Certified bond orders and spin correlations of an open chain of 8 sites in the attractive Hubbard model

The eight sites have one orbital each, and the seven bonds are 1–2–…–8. The Hamiltonian is H = −t Σ hᵢⱼ + U Σ nᵢ↑nᵢ↓, where hᵢⱼ = Σσ (c†ᵢσ cⱼσ + h.c.) hops along a bond. Here t = 1 and U = −4, so energies are in units of t.

Consider the lowest state of this finite lattice model with eight electrons and total spin S = Sᶻ = 0, or the equal mixture if there are several. We bound its expectation values of 10 local operators X, such as h₁₂, n₄↑n₄↓ and S₁·S₂. A bond's order is ⟨hᵢⱼ⟩/2.

Bounds are rounded outwards (lower ones down, upper ones up). Ratios and percentages come from the printed numbers.

The one-electron levels are ±1.879, ±1.532, ±1 and ±0.347, so eight free electrons close a shell below a gap of 0.694. Site by site, the frontier orbitals are (0.46, 0.16, −0.41, −0.30, 0.30, 0.41, −0.16, −0.46) at −0.347 and (0.46, −0.16, −0.41, 0.30, 0.30, −0.41, −0.16, 0.46) at 0.347. A Lanczos vector of spin 0 over 4900 determinants shows that the lowest singlet has ⟨H⟩ ≤ −20.2357, against −19.3106 for the best determinant found, a correlation energy of 0.9251. So that singlet's ⟨X⟩ lies between the least and greatest values over all moments that obey its ceiling on ⟨H⟩, make ⟨A†B⟩ a positive semidefinite matrix, and have ⟨A†Z⟩ = 0 for Z = Σnᵢ − 8 and the total Sᶻ and S⁺. They are also invariant under spin rotations, particle–hole conjugation and the symmetry (1↔8, 2↔7, 3↔6, 4↔5). A and B run over 1, cᵢσ, nᵢ, nᵢ↑nᵢ↓, cᵢ↑cᵢ↓ and the spins Sᵢ and the families below, together with adjoints, spin-rotated images and i ↔ j.

level | added | moments | ⟨H⟩ ≥ | room under the ceiling | room/correlation energy | seconds for all X
1 | nᵢ↓cᵢ↑ on the 8 sites | 100 | −20.8625 | 0.6268 | 68% | 0.7
2 | c†ⱼ↓cᵢ↑cᵢ↓ on the 7 bonds; nᵢcⱼ↑ on the 7 bonds; c†ᵢσ cⱼσ′ and cᵢσ cⱼσ′ on the 7 bonds | 334 | −20.4172 | 0.1815 | 20% | 2.4
3 | c†ₖ↓cᵢ↑cᵢ↓ on the 6 pairs i, k two bonds apart; nᵢcₖ↑ on the 6 pairs i, k two bonds apart; Sᶻᵢcⱼ↑ + S⁻ᵢcⱼ↓ on the 7 bonds; the spin-½ parts of c†cc, one factor per site, on the 6 connected triples | 1163 | −20.2770 | 0.0413 | 4.5% | 29
4 | stationarity conditions, ⟨[H, A†B]⟩ = 0, true of any eigenstate, for A and B of the form cᵢ↑ or nᵢ↓cᵢ↑ | 1163 | −20.2735 | 0.0378 | 4.1% | 28

Each end of each interval on ⟨X⟩ has its own verified certificate.

X | free electrons | level 1 | level 2 | level 3 | level 4 | symmetry-averaged trial state
h₁₂ | 1.724 | [0.42, 1.78] | [0.76, 1.58] | [1.031, 1.433] | [1.121, 1.326] | 1.283
h₂₃ | 0.990 | [0.23, 1.59] | [0.43, 1.29] | [0.572, 1.005] | [0.653, 0.920] | 0.740
h₃₄ | 1.516 | [0.27, 1.68] | [0.67, 1.51] | [0.931, 1.359] | [1.001, 1.269] | 1.178
h₄₅ | 1.058 | [−0.08, 1.80] | [0.35, 1.45] | [0.537, 1.117] | [0.628, 1.012] | 0.782
h₁₂ − h₂₃ | 0.734 | [−0.95, 1.34] | [−0.41, 1.03] | [0.079, 0.804] | [0.206, 0.671] | 0.543
n₁↑n₁↓ | 0.250 | [0.332, 0.495] | [0.377, 0.472] | [0.4061, 0.4519] | [0.4246, 0.4379] | 0.4283
n₄↑n₄↓ | 0.250 | [0.27, 0.49] | [0.338, 0.450] | [0.3716, 0.4266] | [0.3913, 0.4075] | 0.3999
S₁·S₂ | −0.279 | [−0.26, 0.26] | [−0.160, −0.029] | [−0.1243, −0.0625] | [−0.0993, −0.0812] | −0.0950
S₂·S₃ | −0.092 | [−0.27, 0.27] | [−0.122, 0.008] | [−0.0764, −0.0255] | [−0.0611, −0.0372] | −0.0450
S₂·S₄ | 0.000 | [−0.26, 0.26] | [−0.054, 0.046] | [−0.027, 0.012] | [−0.021, 0.010] | −0.006

Level 1 proves that the interaction raises ⟨n₄↑n₄↓⟩, that the interaction raises ⟨S₁·S₂⟩ and that the interaction raises ⟨n₁↑n₁↓⟩. Level 3 proves that ⟨h₁₂⟩ > ⟨h₂₃⟩. Subtracting level 4's intervals of h₁₂ and h₂₃ would give [0.201, 0.673], about the same as bounding the difference itself. Stationarity narrows the intervals by 21% for S₂·S₄ up to 71% for n₁↑n₁↓.

A worse trial state raises the ceiling. At level 3 the interval for h₂₃ then grows like this:

ceiling raised by | room | interval | width/√room
0 | 0.0413 | [0.572, 1.005] | 2.1
0.04 | 0.0813 | [0.487, 1.093] | 2.1
0.1 | 0.1413 | [0.396, 1.188] | 2.1
0.6 | 0.6413 | [0.013, 1.592] | 2.0

From the first row to the third, the width goes as the room to the power 0.49, near the ½ expected if the least energy at fixed ⟨X⟩ is quadratic in ⟨X⟩.